Relaxation rate of a facilitated spin chain with additive rates

In equilibrium the sites of an infinite chain independently hold 0 or 1, with probabilities 1/5 and 4/5. Site i is redrawn at a rate equal to the number of the sets {i − 2, i + 2}, {i − 1, i + 2} and {i + 1, i + 2} that hold only 1's. Bound the generator's gap Δ.

All bounds are rounded outwards (lower ones down, upper ones up). The percentage width comes from the printed bounds, as does the percentage after “at least”, which is rounded down.

Minus the generator is H = Σhᵢ, where hᵢ = g(1 − average over site i), and the rate g depends on the context, which is written with a dot for that site. A site with 11 on its right is always mobile, so that string can spread to free any site, and only constants are invariant.

On 2 free sites (in parentheses) between fixed ones, the nonzero blocks of H are
00(00,01,10,11)11: [[4,−4,0,0], [−1,5,0,−4], [0,0,8,−8], [0,−1,−2,3]]/5, characteristic polynomial x(25x³ − 100x² + 119x − 40), eigenvalues 0, 0.571, 1.34, 2.09
00(01,11)10 (and 6 more with this spectrum): [[4,−4], [−1,1]]/5, eigenvalues 0, 1
01(00,01,10,11)11: [[12,−8,−4,0], [−2,10,0,−8], [−1,0,13,−12], [0,−2,−3,5]]/5, characteristic polynomial x(25x³ − 200x² + 509x − 410), eigenvalues 0, 1.70, 2.63, 3.67
01(01,11)10 (and 4 more with this spectrum): [[8,−8], [−2,2]]/5, eigenvalues 0, 2
10(00,01,10,11)11: [[8,−4,−4,0], [−1,9,0,−8], [−1,0,9,−8], [0,−2,−2,4]]/5, characteristic polynomial x(5x − 9)(5x² − 21x + 20), eigenvalues 0, (21 − √41)/10, 9/5, (21 + √41)/10
11(00,01,10,11)11: [[16,−8,−8,0], [−2,14,0,−12], [−2,0,14,−12], [0,−3,−3,6]]/5, characteristic polynomial x(5x − 14)(5x² − 36x + 60), eigenvalues 0, (18 − 2√6)/5, 14/5, (18 + 2√6)/5
11(01,11)10: [[12,−12], [−3,3]]/5, eigenvalues 0, 3

On 3 free sites, the slowest blocks of H are
00(000,001,010,011,100,101,110,111)11: [[4,−4,0,0,0,0,0,0], [−1,5,0,−4,0,0,0,0], [0,0,8,−8,0,0,0,0], [0,−1,−2,7,0,0,0,−4], [0,0,0,0,12,−8,−4,0], [0,0,0,0,−2,10,0,−8], [0,0,0,0,−1,0,13,−12], [0,0,0,−1,0,−2,−3,6]]/5, eigenvalues 0, 0.398, 0.770, 1.35, 1.72, …
00(001,011,101,111)10 (and 1 more with this spectrum): [[4,−4,0,0], [−1,5,0,−4], [0,0,8,−8], [0,−1,−2,3]]/5, characteristic polynomial x(25x³ − 100x² + 119x − 40), eigenvalues 0, 0.571, 1.34, 2.09
10(000,001,010,011,100,101,110,111)11: [[4,−4,0,0,0,0,0,0], [−1,9,0,−4,0,−4,0,0], [0,0,8,−8,0,0,0,0], [0,−1,−2,11,0,0,0,−8], [0,0,0,0,12,−8,−4,0], [0,−1,0,0,−2,11,0,−8], [0,0,0,0,−1,0,13,−12], [0,0,0,−2,0,−2,−3,7]]/5, eigenvalues 0, 0.659, 1.11, 1.65, 1.98, …

A short certificate, checked exactly, is M = 0.15{h₁,h₂} + 0.45{h₂,h₃} + 0.15{h₃,h₄} + 0.25{h₄,h₅} + 0.63{h₁,h₃} + 0.14{h₂,h₄} + 0.23{h₃,h₅} + 0.4{h₁,h₄} + 0.6{h₂,h₅} + {h₁,h₅} + ΣᵢΣ_P aᵢ(P) g(P) Pᵢ ≥ 0, where h = Σg(P) P, with one projector P for each context:
context | g | a₁, a₂, a₃, a₄, a₅ | g − Σa
00·11 | 1 | 0.17, 0.2, 0.28, 0.15, 0.11 | 0.09
01·01 | 1 | 0.2, 0.03, 0.46, 0.1, 0.12 | 0.09
01·11 | 2 | 0.35, 0.2, 0.95, 0.2, 0.21 | 0.09
10·01 | 1 | 0.6, 0.03, 0.2, 0.05, 0.03 | 0.09
10·11 | 2 | 0.5, 0.1, 1, 0.4, −0.09 | 0.09
11·01 | 2 | 0.35, 0.15, 1.25, 0.1, 0.06 | 0.09
11·11 | 3 | 0.53, 0.2, 1.8, 0.2, 0.18 | 0.09
The anticommutators have total weight 1 at each distance up to 4, as in H², and farther terms commute and have products ≥ 0. So the translates of M add up to at most H² − 0.09H, and Δ ≥ 0.09.

Upper bounds. A test function Σₓe^(ikx)uₓ gives Δ ≤ f/S, its Dirichlet form over its variance, per site. Below, [w] is 1 where the string w occurs and 0 elsewhere. For u = [000000] at k = 0, f sums probability × rate × |change|² over one direction of each move that contributes: 00000(1→0)11 64/390625 × 1/5 × 1. S is the Fourier sum of the covariances at all distances, and both come from unrounded values. The best few distinct bounds from each length of string, with k the best multiple of π/2 or π/3 for each u:
u | mean | covariance at distance 0, 1, … | k | S | f | Δ ≤
[0] | 1/5 | 4/25 | 0 | 4/25 | 192/625 | 48/25
[00] | 1/25 | 24/625, 4/625 | 0 | 32/625 | 0.090112 | 44/25
[01] | 4/25 | 84/625, −16/625 | π | 116/625 | 0.381 | 2.06
[000] | 1/125 | 124/15625, 24/15625, 4/15625 | 0 | 36/3125 | 128/15625 | 32/45
[010] | 4/125 | 484/15625, −16/15625, 64/15625 | π | 644/15625 | 128/3125 | 160/161
[0000] | 1/625 | 0.00160, 0.000317, 24/390625, 4/390625 | 0 | 928/390625 | 64/78125 | 10/29
[00000] | 1/3125 | 0.000320, 0.0000639, 0.0000127, 2.46×10⁻⁶, … | 0 | 0.000479 | 64/390625 | 0.343
[000000] | 1/15625 | 0.0000640, 0.0000128, 2.56×10⁻⁶, 5.08×10⁻⁷, … | 0 | 23424/244140625 | 64/1953125 | 125/366
Optimizing u on 2, 3, 7, 9 sites (2, 4, 64, 256 parameters, 0.4 s) gives Δ ≤ 1.61, 0.600, 0.230, 0.211 at k = 0.

Lower bounds. Let εₘ be the least nonzero level of m consecutive terms with the worst fixed boundary. Terms more than 2 apart commute, so their products are ≥ 0, and ‖h‖ ≤ 3. Squaring the block and adding its translates, as Knabe did, then gives Δ ≥ (mεₘ − 2² × 3)/(m − 2), which no length below makes positive. More flexibly, a semidefinite program makes Σᵢⱼhᵢhⱼ/(m − |i − j|) − γΣhᵢ/m + Y⊗1 − 1⊗Y ≥ 0 on the block, where Y acts on the excited states of m − 1 terms, within each class of strings that they connect. Over all translates Y cancels and only distant products are missing, so H² ≥ γH and Δ ≥ γ.
m | largest matrix | εₘ ≥ | that boundary | unknowns in Y | γ | seconds
3 | 8 | 0.3984 | 00…11 | 37 | 0.0460 | 0.1
4 | 16 | 0.3149 | 00…11 | 183 | 0.120 | 0.2
5 | 32 | 0.2722 | 00…11 | 795 | 0.165 | 0.7
6 | 64 | 0.2469 | 00…11 | 3353 | 0.173 | 11
7 | 128 | 0.2307 | 00…11 | – | not run | 0.2
8 | 256 | 0.2197 | 00…11 | – | not run | 0.3

What mattered at m = 5. Each version of that inequality is limited by a worst block state (uncertified), whose products at distance 0, 1, … add up to about the best γ, in units of its energy. With Y = 0 it has 30, 26, 28, 7, 9% of its energy on successive terms, whereas Y forces equal shares.
version | % of its energy in the leading contexts | products by distance | γ
Y = 0 | 00·11: 74, 01·11: 20, 01·01: 3, 11·11: 2, the rest: 1 | 1.257, −0.413, −0.944, 0.020, 0.010 | none
no products beyond distance 2 | 00·11: 58, 01·11: 26, 11·11: 6, 01·01: 5, the rest: 5 | 1.404, −0.352, −0.951 | 0.100
full | 00·11: 88, 01·11: 8, 01·01: 2, 11·11: 1, the rest: 1 | 1.104, −0.557, −0.402, 0.014, 0.006 | 0.165

So 0.173 ≤ Δ ≤ 0.211, a width of 18% of the upper bound. The level ε₈ exceeds Δ by at least 4.1%.